Ground-state phase diagram of the Ising model on the strained honeycomb lattice

The infinite strained honeycomb lattice has sites (0,0), (0,2), repeated with periods (1,3) and (−1,3), with metric R² = 4x² + y². Each site has a spin σ = ±1, and H = Σ J σᵢσⱼ − Σ h σᵢ, counting each pair once, with couplings labelled by symmetry class.

class | R² | example | pairs per site
1 | 4 | (0,0) to (0,2) | 1/2
2 | 5 | (1,−1) to (0,0) | 1
6 | 29 | (0,0) to (1,5) | 1

Bound the ground-state energy per site, E₀, for all real J₁, J₂, J₆ and h.

With spatial averages M = ⟨σ⟩ and C = ⟨σᵢσⱼ⟩, the energy per site is E = −hM + (1/2)J₁C₁ + J₂C₂ + J₆C₆. An inequality that holds in every state of a small cluster can be averaged over all the cluster's symmetry images. That makes it a linear constraint on these moments in any configuration, periodic or not. Below, a, b, c, … are the values on a cluster's sites, in order, and brackets give the classes of their pairs. A star marks the image under reversal of all spins.

On the pair a (0,0), b (1,5) [in class 6], L₁ = ⟨(1−a)(1−b)⟩ = 1 − 2M + C₆ ≥ 0.
On (1,−1), (0,0) [in class 2], L₂ = ⟨(1−a)(1−b)⟩ = 1 − 2M + C₂ ≥ 0.
On (0,0), (0,2) [in class 1], L₃ = ⟨(1−a)(1−b)⟩ = 1 − 2M + C₁ ≥ 0.
On the parallelogram a (1,−3), b (1,−1), c (0,0), d (0,2) [ab, cd in class 1; bc in 2; da in 6], one of a = b, b = c, c = d, d ≠ a must fail. Their failure rates obey 2(1 − C₁)/2 + (1 − C₂)/2 + (1 + C₆)/2 ≥ 1, or L₄ = 2 − 2C₁ − C₂ + C₆ ≥ 0.
On the parallelogram a (1,−1), b (1,−3), c (0,2), d (0,0) [ab, cd in 1; da in 2; bc in 6], one of a = b, b = c, c = d, d ≠ a must fail. Their failure rates obey 2(1 − C₁)/2 + (1 − C₆)/2 + (1 + C₂)/2 ≥ 1, or L₅ = 2 − 2C₁ + C₂ − C₆ ≥ 0.
On the parallelogram a (1,−1), b (0,0), c (0,2), d (1,−3) [bc, da in 1; ab in 2; cd in 6], one of a = b, b ≠ c, c ≠ d, d ≠ a must fail. Their failure rates obey (1 − C₂)/2 + 2(1 + C₁)/2 + (1 + C₆)/2 ≥ 1, or L₆ = 2 + 2C₁ − C₂ + C₆ ≥ 0.
On the parallelogram a (1,−3), b (0,2), c (0,0), d (1,−1) [bc, da in 1; cd in 2; ab in 6], one of a = b, b ≠ c, c ≠ d, d ≠ a must fail. Their failure rates obey (1 − C₆)/2 + 2(1 + C₁)/2 + (1 + C₂)/2 ≥ 1, or L₇ = 2 + 2C₁ + C₂ − C₆ ≥ 0.

These and their starred images, with the obvious 1 − C₂ ≥ 0 and 1 − C₆ ≥ 0, enclose a polytope with 11 vertices, listed here up to reversal. As E is linear, its least value at a vertex bounds E₀ from below.

vertex | k with Lₖ = 0 | M | C₁ | C₂ | C₆ | E
I | 1, 2, 3, 4, 5 | 1 | 1 | 1 | 1 | (J₁ + 2J₂ + 2J₆ − 2h)/2
II | 1, 1*, 2, 2*, 3, 3*, 6, 7 | 0 | −1 | −1 | −1 | (−J₁ − 2J₂ − 2J₆)/2
III | 1, 1*, 2, 2*, 4, 5 | 0 | 1 | −1 | −1 | (J₁ − 2J₂ − 2J₆)/2
IV | 3, 3*, 6, 7 | 0 | −1 | 1 | 1 | (2J₂ + 2J₆ − J₁)/2
V | 1, 3, 6 | 1/3 | −1/3 | 1 | −1/3 | (6J₂ − J₁ − 2J₆ − 2h)/6
VI | 2, 3, 7 | 1/3 | −1/3 | −1/3 | 1 | (6J₆ − J₁ − 2J₂ − 2h)/6
VII | 1, 1*, 4, 6 | 0 | 0 | 1 | −1 | J₂ − J₆
VIII | 2, 2*, 5, 7 | 0 | 0 | −1 | 1 | J₆ − J₂

Periodic structures realize these:
I: σ = +1 everywhere.
II: σ = −1 only where y ≡ 0 mod 3 (2-site cell).
III: σ = −1 only where x ≡ 0 mod 2 (4-site cell).
IV: σ = −1 only where y ≡ 0, 5 mod 6 (4-site cell).
V: σ = −1 only where y ≡ 0, 8 mod 9 (6-site cell).
VI: σ = −1 only where y ≡ 0, 5 mod 9 (6-site cell).
VII: σ = −1 only where y ≡ 0, 2, 3, 11 mod 12 (8-site cell).
VIII: σ = −1 only where y ≡ 0, 2, 5, 9 mod 12 (8-site cell).

As all 11 are realized, the bound is always exact. A realized vertex is a ground state wherever no adjacent vertex (in brackets) is lower, for example:
VI: J₁ + 2J₂ ≥ h (I), h ≥ J₁ + 2J₂ + 6J₆ (II), 4J₂ + h ≥ J₁ (IV), J₁ + 2h ≥ 4J₂ (VIII).
VII: J₁ + 4J₆ ≥ 2h (I), J₁ + 4J₆ + 2h ≥ 0 (I*), J₁ + 4J₂ ≤ 0 (II), J₁ ≥ 4J₂ (III), 4J₆ ≥ J₁ + 2h (V), 4J₆ + 2h ≥ J₁ (V*).
VIII: J₁ + 4J₂ ≥ 2h (I), J₁ + 4J₂ + 2h ≥ 0 (I*), J₁ + 4J₆ ≤ 0 (II), J₁ ≥ 4J₆ (III), 4J₂ ≥ J₁ + 2h (VI), 4J₂ + 2h ≥ J₁ (VI*).

The last table starts from the box in which each moment has its own range, and admits the Lₖ by cluster size. It counts the region's vertices and those that a structure realizes. The searches whose results were kept took under 0.01 s, with candidate clusters and inequalities already listed.

inequalities | vertices | realized | relative volume
none | 16 | 2 | 5.14
up to 2 sites | 9 | 5 | 1.29
up to 4 sites | 11 | 11 | 1.00